Gap of a frustration-free condensate with 5 modes

N bosons with annihilators a, b, c, d, e have the Hamiltonian H/N, where H = 2B₁†B₁ + B₂†B₂ + B₃†B₃ + B₄†B₄ + 2B₅†B₅ + B₆†B₆ and
B₁ = 4ac − b²
B₂ = 2ad − bc
B₃ = 2ae − bd
B₄ = bd − 2c²
B₅ = be − 2cd
B₆ = ce − d²
Bound the least nonzero level Δ as N → ∞.

All bounds are rounded outwards (lower ones down, upper ones up). The percentage width comes from the printed bounds.

H is a sum of positive terms hᵢⱼ, one for each pair of particles. On monomials in the creation operators it acts by differentiation, and is an integer matrix. It conserves n(b) + 2n(c) + 3n(d) + 4n(e). Two particles: H = [[32,−16], [−8,4]] on ac,b²; H = [[4,−2], [−2,1]] on ad,bc; H = [[4,−2,0], [−2,2,−4], [0,−2,8]] on ae,bd,c²; H = [[2,−4], [−4,8]] on be,cd; H = [[1,−2], [−1,2]] on ce,d²; and H = 0 on any other pair. So a pair term has norm 36.

Upper bounds. A condensate φ on which every B vanishes has zero energy. Move one boson to an eigenvector of the weighted sum of ∇B∇Bᵀ/|φ|². That state is an eigenstate of H/N up to an error of order 1/√N, so each nonzero eigenvalue x is at least Δ. A search for condensates with low x gave these examples. By amplitudes a:b:c:d:e,
1:0:0:0:0 has [[0,0,0,0,0], [0,0,0,0,0], [0,0,32,0,0], [0,0,0,4,0], [0,0,0,0,4]], x²(x − 4)²(x − 32) = 0, so Δ ≤ 4.
0:0:0:0:1 has [[4,0,0,0,0], [0,2,0,0,0], [0,0,1,0,0], [0,0,0,0,0], [0,0,0,0,0]], x²(x − 1)(x − 2)(x − 4) = 0, so Δ ≤ 1.
1:4:4:8:16 has [[1792,−576,64,−96,64], [−576,784,−688,−200,112], [64,−688,1072,−72,−64], [−96,−200,−72,420,−136], [64,112,−64,−136,52]]/353, so Δ ≤ 1.619.
1:2:1:1:1 has [[40,−36,28,0,4], [−36,37,−38,−2,2], [28,−38,61,−6,−7], [0,−2,−6,24,−14], [4,2,−7,−14,13]]/8, x²(64x³ − 1400x² + 7766x − 12635) = 0, so Δ ≤ 3.231.

Lower bounds. H² sums products of pair terms that coincide (≥ 0), share one particle (T) or are disjoint (R ≥ 0). If T + tR ≥ κH for n particles and some fixed t, averaging over the n-subsets of N particles gives T + tR(n − 3)/(N − 3) ≥ κH(N − 2)/(n − 2). For large N the left side is at most H², so Δ ≥ κ/(n − 2). For n = 3, κ is the least generalized eigenvalue away from the zero mode. On the classes of connected states on which H acts:
a²c,ab²: H = [[64,−16], [−16,4]], T = [[2048,−512], [−512,128]], κ = 32
a²d,abc,b³: H = [[8,−2,0], [−4,33,−48], [0,−8,12]], T = [[32,−72,96], [−144,324,−432], [32,−72,96]], κ(κ − 12) = 0, κ = 0
a²e,abd,ac²,b²c: H = [[8,−2,0,0], [−4,6,−4,−4], [0,−2,72,−16], [0,−2,−16,6]], T = [[32,−16,0,8], [−32,24,−208,36], [0,−104,3072,−664], [8,18,−664,146]], 11κ³ − 525κ² + 2364κ − 368 = 0, κ = 0.1614
abe,acd,b²d,bc²: H = [[6,−4,−4,0], [−4,44,−16,−4], [−2,−8,8,−4], [0,−2,−4,10]], T = [[20,−128,32,24], [−128,836,−224,−132], [16,−112,40,0], [12,−66,0,42]], 19κ³ − 439κ² + 1230κ − 36 = 0, κ = 0.02958
ace,ad²,b²e,bcd,c³: H = [[37,−2,−16,−2,0], [−1,10,0,−2,0], [−8,0,8,−4,0], [−2,−4,−8,11,−12], [0,0,0,−2,24]], T = [[328,−80,−128,−16,0], [−40,64,32,−30,24], [−64,32,40,−20,48], [−16,−60,−40,88,−300], [0,8,16,−50,384]], 26κ⁴ − 900κ³ + 10033κ² − 40039κ + 37976 = 0, κ = 1.355
ade,bce,bd²,c²d: H = [[8,−2,−4,0], [−2,4,−2,−8], [−2,−1,6,−4], [0,−4,−4,24]], T = [[36,−10,−28,24], [−10,26,26,−136], [−14,13,24,−72], [12,−68,−72,392]], 13κ³ − 281κ² + 1141κ − 623 = 0, κ = 0.6456
ae²,bde,c²e,cd²: H = [[8,−2,0,0], [−4,4,−4,−8], [0,−2,10,−2], [0,−4,−2,18]], T = [[32,−12,0,16], [−24,28,0,−88], [0,0,34,−34], [16,−44,−34,194]], 11κ³ − 195κ² + 924κ − 1292 = 0, κ = 2.720
be²,cde,d³: H = [[4,−4,0], [−8,9,−6], [0,−1,6]], T = [[8,−12,24], [−24,36,−72], [8,−12,24]], κ(κ − 6) = 0, κ = 0
ce²,d²e: H = [[2,−2], [−2,2]], T = [[2,−2], [−2,2]], κ = 1
That proves nothing.
For n = 4, t = 1, κ is the least generalized eigenvalue away from the zero mode. On the worst classes of connected states on which H acts:
a³e,a²bd,a²c²,ab²c,b⁴: H = [[12,−2,0,0,0], [−6,10,−4,−4,0], [0,−2,136,−16,0], [0,−4,−32,38,−96], [0,0,0,−8,24]], T + R = [[96,−32,0,8,0], [−96,80,−416,−108,384], [0,−208,14336,−2200,1536], [24,−108,−4400,1434,−2496], [0,32,256,−208,480]], 19κ⁴ − 2641κ³ + 69500κ² − 448928κ + 275200 = 0, κ = 0.6835
a²be,a²cd,ab²d,abc²,b³c: H = [[10,−4,−4,0,0], [−4,80,−16,−4,0], [−4,−16,12,−4,−6], [0,−4,−4,74,−48], [0,0,−2,−16,15]], T + R = [[72,−256,0,24,24], [−256,4264,−864,−532,288], [0,−864,248,−144,60], [24,−532,−144,3890,−2520], [8,96,20,−840,558]], 173κ⁴ − 19790κ³ + 641218κ² − 4352356κ + 3541552 = 0, κ = 0.9402
be³,cde²,d³e: H = [[6,−4,0], [−12,10,−6], [0,−2,6]], T + R = [[24,−24,24], [−72,74,−78], [24,−26,30]], κ² − 9κ + 4 = 0, κ = (9 − √65)/2
ce³,d²e²: H = [[3,−2], [−3,2]], T + R = [[6,−4], [−6,4]], κ = 2
So Δ ≥ 0.234.

Lower bounds on Δ as n grows. Knabe's version uses only the n-particle gap ε and the pair term's norm, and the other columns are κ/(n − 2):
n | largest matrix | gap ε of H ≥ | Knabe (ε − 36)/(n − 2) | t = 0 | t = 1 | t = 100 | seconds
3 | 5 | 4 | none | none | none | none | 0.03
4 | 8 | 5 | none | 0.234 | 0.234 | 0.234 | 0.1
5 | 12 | 6 | none | 0.367 | 0.367 | 0.367 | 0.1
7 | 24 | 7.737 | none | 0.519 | 0.519 | 0.519 | 0.2
10 | 55 | 10 | none | 0.639 | 0.639 | 0.639 | 0.7
15 | 150 | 14.22 | none | 0.741 | 0.741 | 0.741 | 2

So 0.741 ≤ Δ ≤ 1, a width of 26% of the upper bound. A worst state (uncertified) at n = 15, t = 100 has mean composition ≈0:3:2:8:87%, against 0:0:0:0:100% for the best condensate above.